A three-state model of the dipole moment μ_z of CH₂CHCHS, bounded by hand

C₃H₄S is the planar all-trans zigzag CH₂–CH–CH–S, numbered 1 to 4 in that order. Its chain bonds lie in the yz plane at ±30° to +y, with the even atoms towards +z, and all its angles are 120°. It has C1–C2 = 1.35, C2–C3 = 1.45, C3–S4 = 1.64 and C–H = 1.09 Å. Take the Coulomb Hamiltonian Ĥ of 4 π electrons (34 more are frozen) in 4 orbitals: π₁² π₂² of Hartree–Fock (RHF) in cc-pVDZ, and the 2 virtual π combinations closest to the STO-3G space. A is the dipole moment μ_z, Σqz over all charges q, about the centre of nuclear charge (in D).

Keep only the RHF determinant Φ and the normalized parts π₂² → π₃² of ĤΦ and π₂ → π₃ of AΦ. In that order, rounding defines a finite model. With rows separated by semicolons, the energy above Φ's, in 0.01 Eh, is
H = [0, 8, 0; 8, 52, 3; 0, 3, 31],
and A = −1.16 + 0.1B, with
B = [0, 0, 23; 0, 18, 23; 23, 23, 9].
Enclose ⟨B⟩ in the lowest eigenvector ψ of H, whose eigenvalue is E₀. Bounds are rounded outwards.

The bounds on s² and 2sΔ, and the second proof's energy U, are rounded up before they are used. Widths and the percentage come from the printed numbers.

Without its first row and column, H has Gershgorin discs that start at 52 − 3 = 49 and 31 − 3 = 28. By interlacing, its second eigenvalue is at least β = 28. The discs of B give −37 ≤ B ≤ 55. A trial vector with mean energy U and variance σ² is within an angle of ψ whose sine s obeys s² ≤ σ²/(σ² + (β − U)²). If B has mean b and variance Δ² in it, splitting ψ along and across it gives b − 2sΔ − s²(b + 37) ≤ ⟨B⟩ ≤ b + 2sΔ + s²(55 − b).

Φ itself has U = b = 0, σ² = 8² = 64 and Δ² = 23² = 529. So s² ≤ 64/(64 + 28²) ≈ 0.0755, 2sΔ ≤ 12.7, and ⟨B⟩ lies in [−16, 17].

First-order perturbation theory gives (1, −8/52, 0/31), and 20 times that rounds to v = (20, −3, 0). Then v·v = 409, Hv = (−24, 4, −9) and Bv = (0, −54, 391), so U = −492/409 ≈ −1.202934, σ² = 673/409 − U² ≈ 0.19843, b = 162/409 ≈ 0.396 and Δ² = 155797/409 − b² ≈ 380.8. So s² ≤ 0.19843/(0.19843 + 29.203²) ≈ 0.000233, 2sΔ ≤ 0.596, and ⟨B⟩ lies in [−0.3, 1.1].

Correcting each entry but the first by its residual over H_ii − U gives (20, −3 − 0.4/53.2, 9/32.2), and 5 times that rounds to v = (100, −15, 1). Then v·v = 10226, Hv = (−120, 23, −14) and Bv = (23, −247, 1964), so U = −12359/10226 ≈ −1.2085860, σ² = 15125/10226 − U² ≈ 0.018393, b = 7969/10226 ≈ 0.779 and Δ² = 3918834/10226 − b² ≈ 382.6. So s² ≤ 0.018393/(0.018393 + 29.209²) ≈ 2.16×10⁻⁵, 2sΔ ≤ 0.182, and ⟨B⟩ lies in [0.59, 0.97].

Correcting each entry but the first by its residual over H_ii − U gives (100, −15 − 4.9/53.2, 1 + 12.8/32.2), and 5 times that rounds to v = (500, −75, 7). Then v·v = 255674, Hv = (−600, 121, −8) and Bv = (161, −1189, 9838), so U = −309131/255674 ≈ −1.20908266, σ² = 374705/255674 − U² ≈ 0.0036768, b = 238541/255674 ≈ 0.933 and Δ² = 98225886/255674 − b² ≈ 383.3. So s² ≤ 0.0036768/(0.0036768 + 29.209²) ≈ 4.31×10⁻⁶, 2sΔ ≤ 0.0813, and ⟨B⟩ lies in [0.85, 1.02].

A second proof needs no gap. If H + λB − L is positive, its mean in ψ gives λ⟨B⟩ ≥ L − E₀ ≥ L − U, with U = −1.20908 from the last v. Each L is just under the lowest eigenvalue of H + λB, found numerically, at the best of 12 round λ of each sign. For λ = 0.002 and L = −1.20732 that matrix is [1.20732, 8, 0.046; 8, 53.24332, 3.046; 0.046, 3.046, 32.22532]. Eliminating from the last row up, exactly but shown rounded, leaves [1.207254, 7.995652; 7.995652, 52.955406], and finally 1.207254 − 7.995652²/52.955406 ≈ 4×10⁻⁶. All pivots are positive, so ⟨B⟩ ≥ (−1.20732 + 1.20908)/0.002 = 0.88.

For λ = −0.002 and L = −1.21109 that matrix is [1.21109, 8, −0.046; 8, 53.17509, 2.954; −0.046, 2.954, 32.19309]. Eliminating from the last row up, exactly but shown rounded, leaves [1.211024, 8.004221; 8.004221, 52.904034], and finally 1.211024 − 8.004221²/52.904034 ≈ 1×10⁻⁵. All pivots are positive, so ⟨B⟩ ≤ (−1.21109 + 1.20908)/(−0.002) = 1.005.

The second proof's interval is about as wide as the overlap of the first's intervals. Together they put ⟨B⟩ in [0.88, 0.97], and this model's ⟨A⟩ in [−1.072, −1.063] D. Diagonalization (uncertified) gives E₀ = −1.20915, a second eigenvalue of 30.6 against β = 28, and ⟨B⟩ = 0.941, of whose size the width is 9.6%. With all ¹A′ states of these orbitals, ⟨A⟩ would be −0.83; the bounds cover neither the truncation nor the rounding.